Delsarte–Yudin bounds for 43 particles on the sphere S²⁰ with the Coulomb repulsion 1/r

N = 43 classical particles lie on the unit sphere in ℝ²¹, and r is the chord between two. The energy E sums 1/r over all 903 pairs, and E₀ is its minimum.

Bounds are rounded outwards (lower ones down, upper ones up). Gaps come from the printed bounds.

With t = x·y = 1 − r²/2, a pair has f(t) = 1/(2 − 2t)^(1/2). The zonal polynomials of S²⁰ are P₁ = t, P₂ = (21t² − 1)/20, P₃ = (23t³ − 3t)/20, P₄ = (575t⁴ − 138t² + 3)/440, … By the addition theorem, each structure factor S_k = 1 + (2/43) Σ_pairs P_k(t) is a sum of squares. For h = Σ c_k P_k,
E = 924.5 c₀ − 21.5 h(1) + Σ_pairs (f − h) + 21.5 Σ_(k≥1) c_k S_k,
so E₀ ≥ 924.5 c₀ − 21.5 h(1) if h ≤ f and c₁, c₂, … ≥ 0.

Where should h touch f? The uniform moments are ⟨t^j⟩ = 0, 1/21, 0, 1/161, … If S₁ to S_m vanished, a particle's 42 partners would have Σ t^j = 43⟨t^j⟩ − 1 = −1, 22/21, −1, −118/161, … up to j = m. Rule m, the Gauss or Radau quadrature for these sums, puts w partners at each root t of a polynomial. As f's derivatives are nonnegative, its Hermite interpolant there is an h ≤ f. Each has c_k ≥ 0, and proves E₀ ≥ 21.5 Σ w f. The last column is the rule's own 1 + Σ w P_(m+1)(t), which no real configuration can make negative. All entries are calculated from the unrounded t and w.
m | polynomial | t (w) | f(t) | lower bound | S_(m+1)
1 | 42t + 1 | −0.024 (42) | 0.6988 | 631.04 | −1.1
2 | (t + 1)(861t − 1) | −1 (1.05), 0.001 (40.95) | 0.5000, 0.7075 | 634.214 | −0.055
3 | 441t² + 420t − 1 | −0.955 (1.15), 0.002 (40.85) | 0.5058, 0.7079 | 634.282 | 2.2
At m = 4, the rule has a root outside (−1, 1). Rule 3 has S₅ = 0.14, S₆ = 1.7, S₇ = 0.25, S₈ = 1.7, S₉ = 0.37, and nothing negative up to k = 16, so by duality those degrees add nothing.

For an explicit h of degree 3, round the nodes to −0.95, −0.95, 0, 0 (doubled where h is tangent). Calculated unrounded and shown to 6 decimals, f's divided differences are
order 0: 0.50637, 0.50637, 0.707107, 0.707107
order 1: 0.129838, 0.211302, 0.353553
order 2: 0.085751, 0.149738
order 3: 0.067354
h = 0.50637 + 0.129838(t + 0.95) + 0.085751(t + 0.95)² + 0.067354(t + 0.95)²t
= 0.707107 + 0.353553t + 0.213725t² + 0.067354t³
= 0.717284 + 0.362339 P₁ + 0.203547 P₂ + 0.058569 P₃.
Here f − h = (t + 0.95)²t² f⁽⁴⁾(ξ)/24 ≥ 0, h(1) = 1.341739 and E₀ ≥ 634.28.

The best of 1000 numerical descents has, numerically, 3 kinds of site (21 + 21 + 1). Its pairs lie at t = −0.999 (×21), −0.182 (×21), −0.031 (×210), −0.015 (×210), 0.024 (×420), 0.134 (×21), where f = 0.5001, 0.6504, 0.6963, 0.7018, 0.7159, 0.7599 (at the unrounded t). Its verified energy gives 634.282 ≤ E₀ ≤ 634.392. Random positions average 651.24, so the correlation energy (the amount that the upper bound saves) is 16.85. Relative to the correlation energy, the gap is 20% at degree 1, 1.1% at 2 and 0.65% at 3.

Of the remaining gap of 0.110, Σ (f − h) supplies 69.3% (all shares are uncertified, and from unrounded values). Here the trial's pairs are assigned to the relaxed optimum's nearest shell in t:
r | partners, relaxed | partners, trial | share of gap
1.413 | 40.9 | 41.02 | 68.2%
1.977 | 1.15 | 0.98 | 1.1%
The S_k supply 30.7%. Forbidding P_k at degree 3 adds the last column to the relative gap. A 0 means zero within the solvers' tolerance.
k | c_k | relaxed S_k | trial S_k | share of gap | loss
1 | 0.363 | 0 | 3.6×10⁻⁷ | under 0.1% | 588%
2 | 0.204 | 0 | 1.5×10⁻⁵ | 0.1% | 19%
3 | 0.0585 | 0 | 0.027 | 30.6% | 0.40%

No slack term can exceed the gap, so a ground state has every r ≥ 0.88 (by interval bounds on the last f − h; the trial's least is 1.316) and S₁ ≤ 0.110/(21.5c₁) ≤ 0.015, or |Σx| ≤ 0.81.